H₅⁴⁺ as an even chain of five, lowest δ state: a lower bound from the local energy of a combination of Slater functions

An electron moves around these fixed nuclei, with positions (x, y, z) in bohr:
  1: charge 1 at (0, 0, −7.2)
  2: charge 1 at (0, 0, −3.6)
  3: charge 1 at (0, 0, 0)
  4: charge 1 at (0, 0, 3.6)
  5: charge 1 at (0, 0, 7.2)
E is the lowest level that is odd in x and y. In atomic units, without the constant repulsion between the nuclei, H = −∇²/2 + V, where V is the sum over the nuclei of −(charge)/(distance from the nucleus). The lowest such state is χ = xy times a positive function, as it has no nodes beyond those that its symmetry forces. Since ∇²χ = 0, ∇²(χf) = χΔf, where Δf = ∇²f + 2∇χ·∇f/χ.
A variational calculation with many Gaussians gives E ≈ −0.6039 (computed). The task is to prove a lower bound without a basis set.

Terms that are alike share a coefficient, and are written as sums:
  Σ is over all the nuclei
  Σ_A is over nuclei 1 and 5
  Σ_B is over nuclei 2 and 4
  Σ_C is over nucleus 3
  Σ_K is over the pairs (1, 2) and (5, 4), 3.6 apart
  Σ_L is over the pairs (2, 3) and (4, 3), 3.6 apart
Inside a sum, a is the electron's distance from the first nucleus and b from the second. So |∇a| = 1 and Δa = 6/a, and c = ∇a·∇b is the cosine of the angle between the directions to the two nuclei. Also r² = x² + y² + z².

For a positive function P, which may have cusps but no kink across a surface, the local energy of φ = χP is
  W = Hφ/φ = V − ΔP/(2P).
For any state ψ of this symmetry, integration by parts gives ⟨ψ|H − W|ψ⟩ = ∫|∇ψ − ψ∇φ/φ|²/2 ≥ 0, so E ≥ inf W (Barta's inequality). If P is a linear combination of fixed functions, W ≥ a given bound is one linear constraint on the coefficients for each point, so the best bound comes from linear programs, and needs no integrals. Only a few constraints are active. Adding a multiple of f to P changes W at the rate ((V − W)f − Δf/2)/P. The sum of these rates, weighted by the active constraints' Lagrange multipliers, is the rate at which the best bound starts to change, so it gives the coefficient's sign. The exception is an f that outgrows P far away, as a negative coefficient would then make P negative. Limits are for ε → 0⁺. Where W diverges, the constraint is that its leading coefficient is not negative, and the rates are those of that coefficient. The rates use the printed coefficients. Multipliers and optimized values are only computed. The multipliers add up to 1, apart from those where W diverges, and negligible ones are left out. “Proved” means that P > 0 and W ≥ the bound were verified for all configurations by interval arithmetic on boxes, with 1/r as a coordinate far away, and with each pole bounded through its coefficient. Proved bounds are rounded down, and the gaps and their percentages come from the bounds and E as printed.

Far away, W tends to −k²/2 if P falls off as exp(−kr), so the bound can only approach E if k ≤ √(−2E) ≈ 1.10. Start with equal orbitals on all the nuclei, P = Σ(exp(−0.95a)). At a nucleus, W has a pole with coefficient 2.85/P minus the charge. For one nucleus of each kind:
  nucleus 1: P ≈ 1.034, coefficient 1.756
  nucleus 2: P ≈ 1.067, coefficient 1.671
  nucleus 3: P ≈ 1.068, coefficient 1.669
No pole is negative, and E ≥ −0.684 is proved, which leaves a gap of 0.080 to the computed E. W is lowest at (4.7, 0, 1), 4.8 from nucleus 3, which is constraint (1).

Each new term comes from a scan of simple ones, with exponents and constants sized from the variational calculation. Every candidate in turn is added, with all the coefficients roughly optimized, and is set aside if that fails or makes them very large. One of the rest is picked by how close its bound comes to the computed E, with a penalty for a long formula. The other candidates shown are sampled afterwards, favouring those that gain, but leaving out any that beat it or nearly tie. Pairs of the candidates shown are tried too, though some may be skipped. A pair is kept only if it looks clearly better than those tried that include the term picked and have no tiny coefficient. The search also tries dropping a term that it added earlier. These tries are reported only when they are adopted.

Round 1. About 90 candidates are tried for a term βf, including these:
  f = Σ_C(a² exp(−0.95a)), Δf = Σ_C((14 − 9.5a + 0.9025a²) exp(−0.95a)). It outgrows P far away, so β ≥ 0.
  f = Σ_L((a + b) exp(−0.475a − 0.475b)), Δf = Σ_L((6/a − 2.85(a + b)/a + 6/b − 2.85(a + b)/b − 1.9(1 + c) + 0.45125(1 + c)(a + b)) exp(−0.475a − 0.475b)). It outgrows P far away, so β ≥ 0.
  f = Σ_K(ab exp(−0.75a − 0.75b)), Δf = Σ_K((6a/b + 6b/a − 6a − 6b + 2c + 1.125ab − 1.5ac − 1.5bc + 1.125abc) exp(−0.75a − 0.75b)).
  f = Σ_B(a² exp(−0.95a)), Δf = Σ_B((14 − 9.5a + 0.9025a²) exp(−0.95a)). It outgrows P far away, so β ≥ 0.
  f = Σ_L(exp(−0.95a)/(5 + b)), Δf = Σ_L((−5.7/(a(5 + b)) + 0.9025/(5 + b) − 6/(b(5 + b)²) + 1.9c/(5 + b)² + 2/(5 + b)³) exp(−0.95a)).
  f = Σ_K(exp(−0.76a − 0.19b)), Δf = Σ_K((−4.56/a − 1.14/b + 0.0361(17 + 8c)) exp(−0.76a − 0.19b)).
  f = Σ_K((a + b) exp(−0.475a − 0.475b)), Δf = Σ_K((6/a − 2.85(a + b)/a + 6/b − 2.85(a + b)/b − 1.9(1 + c) + 0.45125(1 + c)(a + b)) exp(−0.475a − 0.475b)). It outgrows P far away, so β ≥ 0.
With all the coefficients optimized again:
  f | rate at (1) | best β | bound
  Σ_C(a² exp(−0.95a)) | 1.7 | 0.041 | −0.664
  Σ_L((a + b) exp(−0.475a − 0.475b)) | 0.65 | 0.19 | −0.641
  Σ_K(ab exp(−0.75a − 0.75b)) | −0.028 | −0.37 | −0.673
  Σ_B(a² exp(−0.95a)) | 0.91 | 0.024 | −0.675
  Σ_L(exp(−0.95a)/(5 + b)) | −0.0027 | −3.2 | −0.678
  Σ_K(exp(−0.76a − 0.19b)) | −0.0094 | −0.89 | −0.675
  Σ_K((a + b) exp(−0.475a − 0.475b)) | −0.061 | no gain (meaning under about 1% of what is left to gain)
Keep Σ_L((a + b) exp(−0.475a − 0.475b)), so that P = Σ(exp(−0.95a)) + β Σ_L((a + b) exp(−0.475a − 0.475b)).
With β = 0.19, E ≥ −0.641 is proved, which leaves a gap of 0.037.
At the optimum, the active constraints are:
  (1) (2.6, 0, 1.7), 3.1 from nucleus 3: multiplier 0.94
  (2) (0, 0, 1.8), 1.8 from nuclei 3 and 4: multiplier 0.06

Round 2. About 90 candidates are tried for a term γf, including these:
  f = Σ_B(a² exp(−0.95a)). It outgrows P far away, so γ ≥ 0.
  f = Σ_L(exp(−0.475a − 0.475b)), Δf = Σ_L((−2.85/a − 2.85/b + 0.45125(1 + c)) exp(−0.475a − 0.475b)).
  f = Σ_L(exp(−0.475a − 0.95b)), Δf = Σ_L((−2.85/a − 5.7/b + 0.225625(5 + 4c)) exp(−0.475a − 0.95b)).
  f = Σ_C(exp(−0.95a)), Δf = Σ_C((0.9025 − 5.7/a) exp(−0.95a)).
With all the coefficients optimized again:
  f | rates at (1), (2) | weighted sum | best γ | bound
  Σ_B(a² exp(−0.95a)) | −0.41, −1.2 | −0.46 | no gain
  Σ_L(exp(−0.475a − 0.475b)) | 0.031, 0.19 | 0.041 | 0.94 | −0.622
  Σ_L(exp(−0.475a − 0.95b)) | 0.0084, 0.18 | 0.019 | 2.4 | −0.627
  Σ_C(exp(−0.95a)) | 0.0091, 0.060 | 0.012 | 0.48 | −0.639
Keep Σ_L(exp(−0.475a − 0.475b)), so that P = Σ(exp(−0.95a)) + β Σ_L((a + b) exp(−0.475a − 0.475b)) + γ Σ_L(exp(−0.475a − 0.475b)).
With γ = 1 and β = 0.45, E ≥ −0.6225 is proved, which leaves a gap of 0.019.
At the optimum, the active constraints are:
  (1) (3.2, 0, 1.3), 3.5 from nucleus 3: multiplier 0.6
  (2) (3.3, 0, 5), 3.6 from nucleus 4: multiplier 0.4

Round 3. About 90 candidates are tried for a term δf, including these:
  f = Σ_C(exp(−1.5a)), Δf = Σ_C((2.25 − 9/a) exp(−1.5a)).
  f = Σ_B(a exp(−0.95a)), Δf = Σ_B((6/a − 7.6 + 0.9025a) exp(−0.95a)).
  f = Σ_C(a exp(−3a)), Δf = Σ_C((6/a − 24 + 9a) exp(−3a)).
  f = Σ_K((a − b)² exp(−0.475a − 0.475b)), Δf = Σ_K((12(a − b)/a − 2.85(a − b)²/a − 12(a − b)/b − 2.85(a − b)²/b + 4(1 − c) + 0.45125(1 + c)(a − b)²) exp(−0.475a − 0.475b)).
  f = Σ_K((a² − b²) exp(−1.5a)), Δf = Σ_K((−15a + 9b²/a + 2.25a² − 2.25b² + 6bc) exp(−1.5a)).
  f = Σ_K((b² − a²) exp(−1.5b)), Δf = Σ_K((9a²/b − 15b − 2.25a² + 6ac + 2.25b²) exp(−1.5b)).
  f = Σ_A(exp(−0.95a)), Δf = Σ_A((0.9025 − 5.7/a) exp(−0.95a)).
With all the coefficients optimized again:
  f | rates at (1), (2) | weighted sum | best δ | bound
  Σ_C(exp(−1.5a)) | −0.0038, −0.00065 | −0.0025 | −0.49 | −0.6213
  Σ_B(a exp(−0.95a)) | −0.032, 0.11 | 0.025 | 0.013 | −0.6221
  Σ_C(a exp(−3a)) | −0.00069, −0.0000022 | −0.00041 | −1.9 | −0.6218
  Σ_K((a − b)² exp(−0.475a − 0.475b)) | −0.011, −0.19 | −0.083 | −0.18 | −0.6157
  Σ_K((a² − b²) exp(−1.5a)) | −0.0025, 0.11 | 0.043 | 0.038 | −0.6209
  Σ_K((b² − a²) exp(−1.5b)) | 0.052, 0.18 | 0.10 | 0.025 | −0.6212
  Σ_A(exp(−0.95a)) | −0.0028, 0.00072 | −0.0014 | no gain
Keep Σ_K((a − b)² exp(−0.475a − 0.475b)), so that P = Σ(exp(−0.95a)) + β Σ_L((a + b) exp(−0.475a − 0.475b)) + γ Σ_L(exp(−0.475a − 0.475b)) + δ Σ_K((a − b)² exp(−0.475a − 0.475b)).
With δ = −0.18, γ = 2.4 and β = 0.8, E ≥ −0.6159 is proved, which leaves a gap of 0.012.

Round 4. So far k = 0.95. Try other values in P = Σ(exp(−ka)) + β Σ_L((a + b) exp(−0.5ka − 0.5kb)) + γ Σ_L(exp(−0.5ka − 0.5kb)) + δ Σ_K((a − b)² exp(−0.5ka − 0.5kb)), optimizing the coefficients for each:
  k = 0.79: −0.6278
  k = 0.87: set aside (meaning that the optimization failed, or made a coefficient far larger)
  k = 0.95: −0.6157
  k = 1: set aside
So k stays at 0.95.

Round 5. About 90 candidates are tried for a term ηf, including these:
  f = Σ_K(ab exp(−0.475a − 0.475b)), Δf = Σ_K((6a/b + 6b/a − 0.95a(4 + c) − 0.95b(4 + c) + 2c + 0.45125ab(1 + c)) exp(−0.475a − 0.475b)). It outgrows P far away, so η ≥ 0.
  f = Σ_A(a³ exp(−0.95a)), Δf = Σ_A((24a − 11.4a² + 0.9025a³) exp(−0.95a)). It outgrows P far away, so η ≥ 0.
  f = Σ_B(a exp(−1.5a)), Δf = Σ_B((6/a − 12 + 2.25a) exp(−1.5a)).
  f = Σ_L(exp(−0.95b)/(5 + a)), Δf = Σ_L((−5.7/(b(5 + a)) + 0.9025/(5 + a) − 6/(a(5 + a)²) + 1.9c/(5 + a)² + 2/(5 + a)³) exp(−0.95b)).
  f = Σ_L(exp(−0.475a − 0.95b)).
  f = Σ_B(a³ exp(−0.95a)), Δf = Σ_B((24a − 11.4a² + 0.9025a³) exp(−0.95a)). It outgrows P far away, so η ≥ 0.
With all the coefficients optimized again:
  f | best η | bound
  Σ_K(ab exp(−0.475a − 0.475b)) | no gain
  Σ_A(a³ exp(−0.95a)) | no gain
  Σ_B(a exp(−1.5a)) | 0.17 | −0.6152
  Σ_L(exp(−0.95b)/(5 + a)) | no gain
  Σ_L(exp(−0.475a − 0.95b)) | −2.7 | −0.6138
  Σ_B(a³ exp(−0.95a)) | no gain
Keep Σ_L(exp(−0.475a − 0.95b)), so that P = Σ(exp(−0.95a)) + β Σ_L((a + b) exp(−0.475a − 0.475b)) + γ Σ_L(exp(−0.475a − 0.475b)) + δ Σ_K((a − b)² exp(−0.475a − 0.475b)) + η Σ_L(exp(−0.475a − 0.95b)).
With η = −3, δ = −0.3, γ = 5.4 and β = 0.7, E ≥ −0.6141 is proved, which leaves a gap of 0.010.
At the optimum, the active constraints are:
  (1) (4, 0, 0), 4.0 from nucleus 3: multiplier 0.52
  (2) (3.2, 0, 3.9), 3.2 from nucleus 4: multiplier 0.46
  (3) (0, 0, 1.4), 1.4 from nucleus 3: multiplier 0.02

Round 6. About 80 candidates are tried for a term ζf, including these:
  f = Σ_C(exp(−0.95a)).
  f = Σ_C(a² exp(−3a)), Δf = Σ_C((14 − 30a + 9a²) exp(−3a)).
  f = Σ_C(exp(−0.95a)/(5 + a)), Δf = Σ_C((−5.7/(a(5 + a)) + 0.9025/(5 + a) − 6/(a(5 + a)²) + 1.9/(5 + a)² + 2/(5 + a)³) exp(−0.95a)).
  f = Σ_K(ab exp(−1.5a − 1.5b)), Δf = Σ_K((6a/b + 6b/a − 3a(4 + c) − 3b(4 + c) + 2c + 4.5ab(1 + c)) exp(−1.5a − 1.5b)).
  f = Σ_L(exp(−1.5a − 1.5b)), Δf = Σ_L((−9/a − 9/b + 4.5 + 4.5c) exp(−1.5a − 1.5b)).
With all the coefficients optimized again:
  f | rates at (1), (2), (3) | weighted sum | best ζ | bound
  Σ_C(exp(−0.95a)) | 0.00081, −0.0058, 0.076 | −0.00073 | no gain
  Σ_C(a² exp(−3a)) | −0.00048, −0.000049, 0.025 | 0.00023 | 0.43 | −0.6137
  Σ_C(exp(−0.95a)/(5 + a)) | −0.00020, −0.00070, 0.016 | −0.00011 | no gain
  Σ_K(ab exp(−1.5a − 1.5b)) | −0.0000010, −0.00032, −0.000069 | −0.00015 | −3.8 | −0.6134
  Σ_L(exp(−1.5a − 1.5b)) | −0.000012, −0.000026, 0.010 | 0.00018 | 21 | −0.6119
Keep Σ_L(exp(−1.5a − 1.5b)), so that P = Σ(exp(−0.95a)) + β Σ_L((a + b) exp(−0.475a − 0.475b)) + γ Σ_L(exp(−0.475a − 0.475b)) + δ Σ_K((a − b)² exp(−0.475a − 0.475b)) + η Σ_L(exp(−0.475a − 0.95b)) + ζ Σ_L(exp(−1.5a − 1.5b)).
With ζ = 20, η = −3.6, δ = −0.27, γ = 4.2 and β = 0.59, E ≥ −0.612 is proved, which leaves a gap of 0.0081.

In all, P = Σ(exp(−0.95a)) + 0.59 Σ_L((a + b) exp(−0.475a − 0.475b)) + 4.2 Σ_L(exp(−0.475a − 0.475b)) − 0.27 Σ_K((a − b)² exp(−0.475a − 0.475b)) − 3.6 Σ_L(exp(−0.475a − 0.95b)) + 20 Σ_L(exp(−1.5a − 1.5b))
gives E ≥ −0.612. The gap is 1.3% of the binding energy, −E.